Certified bond orders and charges of the 2-vinylallyl cation in the Pariser–Parr–Pople model

The neutral parent is C₅H₇, with the SMILES [CH2]C(=C)C=C. Its five carbons, numbered in that order, have one π orbital each, and the four bonds are 1–2–3, 4–5 and 2–4. The Hamiltonian is H = −t Σ hᵢⱼ + U Σ nᵢ↑nᵢ↓ + Σ Vᵢⱼ(nᵢ − 1)(nⱼ − 1), where hᵢⱼ = Σσ (c†ᵢσ cⱼσ + h.c.) hops along a bond. Here t = 2.4 eV and U = 11.26 eV. The geometry is idealized as flat, with bonds of 1.4 Å and 120° angles; 1–2–4–5 is trans. The last sum has each pair of atoms once. At r Å apart, Vᵢⱼ is Ohno's form U/√(1 + (Ur/14.4)²) rounded to 0.01 eV, which at the shortest distances gives 7.59 eV at 1.40 Å, 5.25 eV at 2.425 Å and 4.68 eV at 2.80 Å.

Consider the lowest state of this finite lattice model with four π electrons and total spin S = Sᶻ = 0, or the equal mixture if there are several. We bound its expectation values of 11 local operators X, such as h₄₅, n₄, n₁↑n₁↓ and S₄·S₅. A bond's order is ⟨hᵢⱼ⟩/2.

Bounds are rounded outwards (lower ones down, upper ones up, after a tiny safety margin that can shift even round values). Ratios and percentages come from the printed numbers.

The Hückel levels are ±4.435, ±1.837 and 0 eV, so four free electrons close a shell below a gap of 1.837 eV. Atom by atom, the frontier orbitals are (0.35, 0.27, 0.35, −0.50, −0.65) at −1.837 eV and (0.71, 0, −0.71, 0, 0) at 0 eV. A numerical eigenvector of spin 0 over 100 determinants shows that the lowest singlet has ⟨H⟩ ≤ −10.2690 eV, against −9.6065 eV for the best determinant found, a correlation energy of 0.6625 eV. So that singlet's ⟨X⟩ lies between the least and greatest values over all moments that obey its ceiling on ⟨H⟩, make ⟨A†B⟩ a positive semidefinite matrix, and have ⟨A†Z⟩ = 0 for Z = Σnᵢ − 4 and the total Sᶻ and S⁺. They are also invariant under spin rotations. A and B run over 1, cᵢσ, nᵢ, nᵢ↑nᵢ↓, cᵢ↑cᵢ↓ and the spins Sᵢ and the families below, together with adjoints, spin-rotated images and i ↔ j.

level | added | moments | ⟨H⟩ ≥ | room under the ceiling | room/correlation energy | seconds for all X
1 | nᵢ↓cᵢ↑ on the 5 atoms | 110 | −11.5119 | 1.2429 | 188% | 1.9
2 | c†c and cc on all 10 pairs (the D, Q and G conditions); Sᶻᵢcⱼ↑ + S⁻ᵢcⱼ↓ on the 4 bonds | 304 | −10.2995 | 0.0305 | 4.6% | 8.9
3 | nᵢcⱼ↑ on the 4 bonds; c†ⱼ↓cᵢ↑cᵢ↓ on the 4 bonds; Sᶻᵢcₖ↑ + S⁻ᵢcₖ↓ on the 4 pairs i, k two bonds apart | 553 | −10.2787 | 0.0097 | 1.5% | 25
4 | stationarity conditions, ⟨[H, A†B]⟩ = 0, true of any eigenstate, for A and B of the form cᵢ↑ or nᵢ↓cᵢ↑ | 575 | −10.2784 | 0.0094 | 1.4% | 22

Each end of each interval on ⟨X⟩ has its own verified certificate.

X | free electrons | level 1 | level 2 | level 3 | level 4 | trial state
h₁₂ | 1.307 | [0.29, 1.80] | [1.13, 1.35] | [1.189, 1.306] | [1.226, 1.269] | 1.249
h₂₃ | 1.307 | [0.30, 1.83] | [1.14, 1.36] | [1.195, 1.315] | [1.231, 1.282] | 1.260
h₂₄ | 0.765 | [−0.06, 1.58] | [0.59, 0.86] | [0.651, 0.799] | [0.699, 0.745] | 0.722
h₄₅ | 1.848 | [0.74, 1.99] | [1.617, 1.797] | [1.673, 1.772] | [1.687, 1.759] | 1.730
h₄₅ − h₂₄ | 1.083 | [−0.64, 1.88] | [0.79, 1.18] | [0.887, 1.108] | [0.953, 1.049] | 1.008
n₁ | 0.500 | [0.09, 1.18] | [0.447, 0.637] | [0.484, 0.590] | [0.509, 0.562] | 0.536
n₄ | 1.000 | [0.38, 1.48] | [0.988, 1.146] | [1.0275, 1.1157] | [1.0621, 1.0807] | 1.0729
n₁↑n₁↓ | 0.062 | [−0.01, 0.24] | [0.007, 0.037] | [0.0123, 0.0294] | [0.0164, 0.0243] | 0.0201
n₄↑n₄↓ | 0.250 | [−0.01, 0.55] | [0.170, 0.273] | [0.1971, 0.2544] | [0.2123, 0.2391] | 0.2263
S₂·S₄ | −0.055 | [−0.59, 0.59] | [−0.114, −0.037] | [−0.0869, −0.0465] | [−0.0778, −0.0520] | −0.0642
S₄·S₅ | −0.320 | [−0.66, 0.66] | [−0.463, −0.370] | [−0.444, −0.391] | [−0.437, −0.399] | −0.419

Level 2 proves that bond 4–5 has a higher order than 2–4, that the interaction lowers ⟨n₁↑n₁↓⟩, that the interaction lowers ⟨S₄·S₅⟩ and that atom 1 has a positive π charge. Level 3 proves that atom 4 has a negative π charge. Subtracting level 4's intervals of h₄₅ and h₂₄ would give [0.942, 1.060], 1.23 times as wide as bounding the difference itself. Stationarity narrows the intervals by 27% for h₄₅ up to 79% for n₄.

A worse trial state raises the ceiling. At level 3 the interval for h₂₄ then grows like this:

ceiling raised by | room | interval | width/√room
0 | 0.0097 | [0.651, 0.799] | 1.5
0.01 | 0.0197 | [0.619, 0.830] | 1.5
0.03 | 0.0397 | [0.574, 0.873] | 1.5
0.1 | 0.1097 | [0.474, 0.968] | 1.5

From the first row to the third, the width goes as the room to the power 0.50, near the ½ expected if the least energy at fixed ⟨X⟩ is quadratic in ⟨X⟩.